61 particles with the Coulomb repulsion 1/r in a periodic 2D cell

61 identical classical particles lie in a periodic cell of area 61, which is a 60° rhombus. They and their images interact by v(r) = 1/r, in a uniform neutralizing background. Enclose e₀, the least value of the energy per particle e.

Bounds, including the one on the difference from the infinite crystal, are rounded outwards (lower ones down, upper ones up) after allowing for numerical error, which can move even a round value. Gaps come from the printed bounds.

The edges are 8.393, 8.393, and the wave exp(2πik·x) with indices (n₁ n₂) has k² = q/52.828, where q = n₁² + n₂² − n₁n₂. Take Ewald's split v = s + w with s = erfc(√π r)/r, and let a hat denote the Fourier transform. Then e = b + ½ Σ s(r) + ½ Σ m ŵ(k). The first sum is over a particle's partners and images, averaged over particles, and the second over k ≠ 0, with m = |Σ exp(2πik·x)|²/3721. The constant is b = [−ŝ(0) − w(0)]/2 = −2. Both sums are nonnegative, so e₀ ≥ −2.0001.

A Bravais lattice fits if its reciprocal basis has integer indices with determinant ±61. The best found are:
basis | q | first three r (partners) | ½ Σ s | ½ Σ m ŵ | e, at most
(5 9) (4 −5) | 61, 61 | 1.075 (6), 1.861 (6), 2.149 (6) | 0.01974211 | 0.01974211 | −1.9605157
(8 3) (1 8) | 49, 57 | 0.963 (2), 1.039 (2), 1.396 (2) | 0.02581 | 0.02581 | −1.9483
(1 7) (9 2) | 43, 67 | 0.902 (2), 1.126 (2), 1.312 (2) | 0.0314 | 0.0314 | −1.9372
(7 2) (1 9) | 39, 73 | 0.859 (2), 1.176 (2), 1.355 (2) | 0.0397 | 0.0397 | −1.9206
None of 304 numerical descents beats the first.

Following Delsarte and Yudin, move a function g(x) = Σ g_k cos(2πk·x)/61 from the first sum to the second. Both stay nonnegative if g lies below s summed over images and g_k ≥ −ŵ(k), and the bound rises by [g₀ − g(0)]/2. Linear programs find g, and Taylor bounds on boxes prove the inequality. Gaps are relative to the 0.0395 between b and the upper bound. Unused waves have g_k = 0, so their ½ Σ m ŵ is dropped, which is listed for the best trial on the same scale. The relaxed (dual) optimum can give an unused wave an impossible m ≤ −0.002, and the first with k² < 5.5 is named.
q up to | waves | lower bound | gap | dropped | violated | seconds
16 | 60 | −1.9972 | 93% | 50% | m(5 3) = −0.23 | 0.2
31 | 120 | −1.9856 | 64% | 50% | m(6 6) = −0.26 | 0.2
57 | 210 | −1.9808 | 51% | 50% | m(10 6) = −0.070 | 0.4
117 | 432 | −1.960783 | 0.68% | under 0.1% | m(11 11) = −0.16 | 0.8 (second of two passes)
175 | 648 | −1.9605250 | 0.024% | under 0.1% | – | 1.5 (second of two passes)
259 | 954 | −1.9605200 | 0.011% | under 0.1% | – | 2.1
So −1.9605200 ≤ e₀ ≤ −1.9605157. The smallest gaps also reflect the solver's tolerance, which tightens from row to row.

Some waves of the best certificate, with m averaged over those related by symmetry (uncertified; 0 means zero within the solvers' tolerance):
indices | number | q | k | ŵ | ŵ + g_k | m, relaxed | m, trial
(1 1) | 6 | 1 | 0.138 | 5.31 | 5.34 | 0 | 0
(2 1) | 6 | 3 | 0.238 | 2.31 | 2.33 | 0 | 0
(2 2) | 6 | 4 | 0.275 | 1.78 | 1.80 | 0 | 0
(6 6) | 6 | 36 | 0.826 | 0.0467 | 0.0245 | 0 | 0
(7 4) | 12 | 37 | 0.837 | 0.0429 | 0.0215 | 0 | 0
(7 5) | 12 | 39 | 0.859 | 0.0364 | 0.0160 | 0 | 0
(7 6) | 12 | 43 | 0.902 | 0.0263 | 0.00836 | 0 | 0
(8 4) | 6 | 48 | 0.953 | 0.0177 | 0.0033 | 0 | 0
(7 7) | 6 | 49 | 0.963 | 0.0164 | 0.0024 | 0 | 0
(8 5) | 12 | 49 | 0.963 | 0.0164 | 0.0026 | 0 | 0
(8 6) | 12 | 52 | 0.992 | 0.0130 | 0.0010 | 0 | 0
(8 7) | 12 | 57 | 1.039 | 0.00888 | 1.2×10⁻⁹ | 0 | 0
(9 5) | 12 | 61 | 1.075 | 0.00658 | 0 | 0.50 | 0.50
(9 6) | 12 | 63 | 1.092 | 0.00567 | 2.4×10⁻⁹ | 0 | 0
(8 8) | 6 | 64 | 1.101 | 0.00527 | 0 | 0.00054 | 0
(9 7) | 12 | 67 | 1.126 | 0.00423 | 0.00025 | 0 | 0
(9 8) | 12 | 73 | 1.176 | 0.00273 | 0.00082 | 0 | 0
(10 5) | 6 | 75 | 1.192 | 0.00237 | 0.0010 | 0 | 0
(10 6) | 12 | 76 | 1.199 | 0.00220 | 0.0012 | 0 | 0
(10 7) | 12 | 79 | 1.223 | 0.00178 | 0.0015 | 0 | 0

The infinite triangular crystal has e = −1.96051579. The trial matches that, and nothing in this cell is more than 4.3×10⁻⁶ lower.